Certifying the spin gap of a C₁₄H₁₄ hydrocarbon with one hexagon in the Pariser–Parr–Pople model

The molecule is C₁₄H₁₄, with the SMILES C=CC=CC(=C)C=C1C=CC(=C)C=C1. Its 14 carbons, numbered in that order, have one π orbital each, and the 14 bonds are 1–2–3–4–5–6, 7–8–9–10–11–12, 13–14, 5–7, 8–14 and 11–13. The Hamiltonian is H = −t Σ hᵢⱼ + U Σ nᵢ↑nᵢ↓ + Σ Vᵢⱼ(nᵢ − 1)(nⱼ − 1), where hᵢⱼ = Σσ (c†ᵢσ cⱼσ + h.c.) hops along a bond. Here t = 2.4 eV and U = 11.26 eV. The geometry is idealized as flat, with bonds of 1.4 Å, regular rings, radial bonds from the rings and 120° angles in the chains; 1–2–3–4, 2–3–4–5, 3–4–5–7, 4–5–7–8 and 5–7–8–14 are trans. The last sum has each pair of atoms once. At r Å apart, Vᵢⱼ is Ohno's form U/√(1 + (Ur/14.4)²) rounded to 0.01 eV, which at the shortest distances gives 7.59 eV at 1.40 Å, 5.25 eV at 2.425 Å and 4.68 eV at 2.80 Å.

For 14 π electrons in this finite lattice model, E(M) is the lowest energy with Sᶻ = M, that is, with total spin at least M. Is the ground state a singlet, and by what margin?

Bounds are rounded outwards (lower ones down, upper ones up). Gaps and ratios come from the rounded numbers.

The Hückel levels are ±5.3544, ±4.6364, ±3.7183, ±3.0062, ±2.4000, ±1.2423 and ±0.5543 eV, so 14 free electrons close a shell below a gap of 1.1086 eV. Atom by atom, the frontier orbitals are (0.14, 0.03, −0.13, −0.06, 0.11, 0.50, −0.41, −0.21, 0.18, 0.25, −0.12, −0.53, 0.25, 0.18) at −0.5543 eV and (0.14, −0.03, −0.13, 0.06, 0.11, −0.50, 0.41, −0.21, −0.18, 0.25, 0.12, −0.53, 0.25, −0.18) at 0.5543 eV. Atoms 1, 3, 5, 8, 10, 12 and 13 form one sublattice, against seven in the other, so Ovchinnikov's rule suggests S = 0.

Free electrons have −41.82 eV at M = 0 and −40.72 eV at M = 1. With the interaction, matrix-product states of bond dimension 200 give E(0) ≤ −29.695 eV and E(1) ≤ −29.060 eV.

The trial states suggest Δ = E(1) − E(0) ≈ 0.635 eV, but a positive lower bound on Δ needs a lower bound on E(1) above −29.695 eV. We minimize ⟨H⟩ over moments for which ⟨A†B⟩ is a positive semidefinite matrix, and verify the dual solution in interval arithmetic. The sector enters as ⟨A†Z⟩ = 0 for Z = Σnᵢ − 14 and, for M = 1, the total Sᶻ − 1. Moments are averaged over particle–hole conjugation. Rung 0 draws A and B from 1, cᵢσ, nᵢ, nᵢ↑nᵢ↓, cᵢ↑cᵢ↓ and the spins Sᵢ, and each later rung adds a family, all together with adjoints, spin-rotated images and i ↔ j.

rung | added | moments | seconds | E(0) ≥ | E(1) ≥ | Δ ≥ | Δ ≤
0 | – | 427 and 756 | 0.4 | −41.825 | −40.716 | −11.021 | 12.765
1 | nᵢ↓cᵢ↑ on the 14 atoms | 560 and 1029 | 0.7 | −35.125 | −34.509 | −4.814 | 6.065
2 | c†ᵢσ cⱼσ′ and cᵢσ cⱼσ′ on the 14 bonds | 1223 and 2603 | 12 | −31.569 | −30.832 | −1.137 | 2.509
3 | Sᶻᵢcⱼ↑ + S⁻ᵢcⱼ↓ on the 14 bonds | 1707 and 3571 | 28 | −31.009 | −30.342 | −0.647 | 1.949

No rung proves Δ > 0: the last leaves 1.282 eV between the bounds on E(1), which is 2.0 times the expected gap. The differences of each rung's two lower bounds, 0.616, 0.737 and 0.667 eV from rung 1 on, are only estimates. At rung 1, a rotation-invariant mixture with only ⟨S²⟩ ≥ 2 has 560 moments and gives E(1) ≥ −35.125 eV, a loss of 0.616 eV.

Some uncertified moments at rung 3, beside the trial states', are:

moment | M = 0, optimum | M = 0, trial | M = 1, optimum | M = 1, trial
⟨Sᶻ₁⟩ | 0.000 | 0.000 | 0.042 | −0.013
⟨Sᶻ₂⟩ | 0.000 | 0.000 | 0.001 | 0.007
⟨Sᶻ₃⟩ | 0.000 | 0.000 | 0.020 | −0.020
⟨Sᶻ₄⟩ | 0.000 | 0.000 | 0.018 | 0.023
⟨Sᶻ₅⟩ | 0.000 | 0.000 | −0.026 | −0.050
⟨Sᶻ₆⟩ | 0.000 | 0.000 | 0.282 | 0.270
⟨Sᶻ₇⟩ | 0.000 | 0.000 | 0.171 | 0.234
⟨Sᶻ₈⟩ | 0.000 | 0.000 | 0.022 | 0.025
⟨h₁₂⟩ | 1.641 | 1.692 | 1.591 | 1.689
⟨h₂₃⟩ | 0.888 | 0.796 | 0.934 | 0.799
⟨h₃₄⟩ | 1.531 | 1.580 | 1.467 | 1.576
⟨h₄₅⟩ | 0.856 | 0.736 | 0.910 | 0.732
⟨h₅₆⟩ | 1.340 | 1.471 | 1.157 | 1.248
⟨h₅₇⟩ | 1.002 | 0.887 | 1.121 | 1.137
⟨h₇₈⟩ | 1.196 | 1.226 | 0.958 | 0.769
⟨h₈₉⟩ | 0.998 | 0.928 | 1.107 | 1.158

For the plain Hubbard model on the same graph, in units of t, the first rungs give these lower bounds on Δ.

model | E(0) ≤ | E(1) ≤ | difference | rung 1 | rung 2
Hubbard, U = 1t | −14.231 | −13.911 | 0.320 | 0.076 | 0.095
Hubbard, U = 2t | −11.627 | −11.382 | 0.245 | −0.394 | −0.338
Hubbard, U = 4t | −7.979 | −7.793 | 0.186 | −1.017 | −0.914